Order of two Bloch levels at Γ in a hexagonal lattice with space group P3̄c1

A particle in the infinite continuum has H = −∇² + V, with

V = −0.1 C₁ − 0.1 C₂ − 0.1 C₃ + 0.05 C₄
C₁ = cos x + cos y + cos(x − y)
C₂ = cos 2z
C₃ = cos(x − 2z) + cos(y + 2z) + cos(x − y + 2z)
C₄ = [sin(2x − y) − sin(x − 2y) − sin(x + y)] sin z

The coordinates are the phases bᵢ·r of the cell's reciprocal basis, so ∇² = ∂x² + ∂x∂y + ∂y² + 0.25∂z², with energies in units of ħ²b₁²/2m. Reciprocal vectors G = (h, j, l) have integer entries, and |G|² = h² + hj + j² + 0.25l².

At Bloch vector k = (0, 0, 0), sector A is even under (x, y, z) → (−x, −x + y, −z + π), and odd under (−x + y, y, z + π). Sector B is odd under (−x + y, y, z + π) and (−x, −x + y, −z + π). Bound their lowest levels, E_A and E_B, and Δ = E_B − E_A.

Bounds are rounded outwards (lower ones down, upper ones up), and each term in a sum's upper bound is rounded up. Percentages, and bounds on Δ for this V, come from the printed numbers.

Term by term V ≥ −(0.1×3 + 0.1×1 + 0.1×3 + 0.05×3) = −0.85, and subdividing the cell proves V ≥ v = −0.701.

Sector A has symmetrized waves of kinetic energy 0.25, 1.25, 1.25, …, of which seven are needed.

function | kinetic energy t | mean square
f₁ = sin z | 0.25 | 1/2
f₂ = sin(x + z) − sin(y − z) − sin(x − y − z) | 1.25 | 3/2
f₃ = sin(x − z) − sin(y + z) − sin(x − y + z) | 1.25 | 3/2
f₄ = sin 3z | 2.25 | 1/2
f₅ = sin(2x − y) − sin(x − 2y) − sin(x + y) | 3 | 3/2
f₆ = sin(x − 3z) − sin(y + 3z) − sin(x − y + 3z) | 3.25 | 3/2
f₇ = [sin(2x − y) − sin(x − 2y) − sin(x + y)] cos 2z | 4 | 3/4

C₁f₁ = (1/2) f₂ − (1/2) f₃
C₂f₁ = −(1/2) f₁ + (1/2) f₄
C₃f₁ = (1/2) f₃ − (1/2) f₆
C₄f₁ = (1/2) f₅ − (1/2) f₇
Vf₁ = 0.05 f₁ − 0.05 f₂ − 0.05 f₄ + 0.025 f₅ + 0.05 f₆ − 0.025 f₇

So f₁ has energy θ = 0.25 + 0.05 = 0.3, and squared couplings (after normalization) w₂ = 0.05²×3 = 0.0075, w₄ = 0.05² = 0.0025, w₅ = 0.025²×3 = 0.001875, w₆ = 0.05²×3 = 0.0075 and w₇ = 0.025²×(3/2) = 0.0009375. Orthogonal to f₁, H ≥ t + v ≥ 1.25 − 0.701 = 0.549. By the Schur complement, any E below 0.549 with Σ w/(t + v − E) ≤ θ − E is a lower bound. At E = 0.266 the sum is 0.0075/0.283 + 0.0025/1.283 + 0.001875/2.033 + 0.0075/2.283 + 0.0009375/3.033 ≤ 0.0266 + 0.0020 + 0.0010 + 0.0033 + 0.0004 = 0.0333, and θ − E = 0.034, so E_A ≥ 0.266. Temple's inequality, with variance Σw = 0.0203125 and the second level at least 0.549, gives 0.3 − 0.0203125/0.249 ≥ 0.218. V averages 0.1 in f₂, so f₁ + u f₂ has energy (0.3 − 0.3 u + 4.05 u²)/(1 + 3 u²), and u = 0.047 gives E_A ≤ 0.293.

Sector B starts at t = 0.25, 1.25, 1.25, …, of which six are needed.

function | t | mean square
g₁ = cos z | 0.25 | 1/2
g₂ = cos(x + z) + cos(y − z) + cos(x − y − z) | 1.25 | 3/2
g₃ = cos(x − z) + cos(y + z) + cos(x − y + z) | 1.25 | 3/2
g₄ = cos 3z | 2.25 | 1/2
g₅ = cos(x − 3z) + cos(y + 3z) + cos(x − y + 3z) | 3.25 | 3/2
g₆ = [sin(2x − y) − sin(x − 2y) − sin(x + y)] sin 2z | 4 | 3/4

C₁g₁ = (1/2) g₂ + (1/2) g₃
C₂g₁ = (1/2) g₁ + (1/2) g₄
C₃g₁ = (1/2) g₃ + (1/2) g₅
C₄g₁ = (1/2) g₆
Vg₁ = −0.05 g₁ − 0.05 g₂ − 0.1 g₃ − 0.05 g₄ − 0.05 g₅ + 0.025 g₆

Here θ = 0.25 − 0.05 = 0.2, and w₂ = 0.05²×3 = 0.0075, w₃ = 0.1²×3 = 0.03, w₄ = 0.05² = 0.0025, w₅ = 0.05²×3 = 0.0075 and w₆ = 0.025²×(3/2) = 0.0009375. E must stay below 1.25 − 0.701 = 0.549. At E = 0.109 the sum is 0.0375/0.44 + 0.0025/1.44 + 0.0075/2.44 + 0.0009375/3.19 ≤ 0.0853 + 0.0018 + 0.0031 + 0.0003 = 0.0905, and θ − E = 0.091, so E_B ≥ 0.109. Temple's inequality, with variance Σw = 0.0484375, gives 0.2 − 0.0484375/0.349 ≥ 0.061. V averages 0 in g₃, so g₁ + u g₃ has energy (0.2 − 0.6 u + 3.75 u²)/(1 + 3 u²), and u = 0.093 gives E_B ≤ 0.173.

So far −0.184 ≤ Δ ≤ −0.093, which already puts B lower. Now let P project on a sector's n functions of least kinetic energy, listed above or not. Ritz's upper bound ignores the rest. Schur's lower bound keeps the couplings to them, but lowers V to −0.701 among them. Aronszajn's lowers W = V + 0.701 ≥ 0 to WP(PWP)⁻¹PW, and also bounds the second level, which Temple's inequality needs.

sector | n | Ritz (upper) | Schur | Aronszajn | Temple | (upper − best lower)/splitting | time
A | 1 | 0.300 | 0.266 | 0.268 | 0.218 | 24% | 5 ms
A | 3 | 0.2929 | 0.2857 | 0.2858 | 0.2780 | 5.3% | 4 ms
A | 8 | 0.28781 | 0.28750 | 0.28750 | 0.28677 | 0.23% | 5 ms
A | 21 | 0.2875602 | 0.2875590 | 0.2875590 | 0.2875504 | 0.00090% | 5 ms
B | 1 | 0.200 | 0.109 | 0.119 | 0.061 | 61% | 5 ms
B | 3 | 0.1599 | 0.1527 | 0.1529 | 0.1430 | 5.3% | 3 ms
B | 7 | 0.15463 | 0.15421 | 0.15422 | 0.15305 | 0.31% | 5 ms
B | 16 | 0.1542904 | 0.1542822 | 0.1542823 | 0.1542292 | 0.0061% | 5 ms
B | 36 | 0.15428286 | 0.15428284 | 0.15428284 | 0.15428274 | 1.5×10⁻⁵% | 8 ms

Hence −0.13327736 ≤ Δ ≤ −0.13327614, and B is lower. Among all the levels at this k (uncertified), E_A is band 3 and E_B is band 2.

First-order perturbation theory gives Δ = −0.1. Second order gives 0.3 − 0.0075/1 − 0.0025/2 − 0.001875/2.75 − 0.0075/3 − 0.0009375/3.75 ≈ 0.287818 for A, which is provably too high, by about 0.19% of |Δ|. For B it gives 0.2 − 0.0375/1 − 0.0025/2 − 0.0075/3 − 0.0009375/3.75 ≈ 0.158500, which is provably too high, by about 3.2% of |Δ|.

With λV in place of V, the two unrounded second-order sums predict Δ ≈ −0.1 λ − 0.02932 λ².

λ | predicted | certified Δ
−1 | 0.0707 | [0.0745, 0.0746]
0.25 | −0.0268 | [−0.0269, −0.0268]
0.5 | −0.0573 | [−0.0579, −0.0578]
1 | −0.129 | [−0.134, −0.133]
2 | −0.317 | [−0.343, −0.342]
4 | −0.869 | [−0.914, −0.913]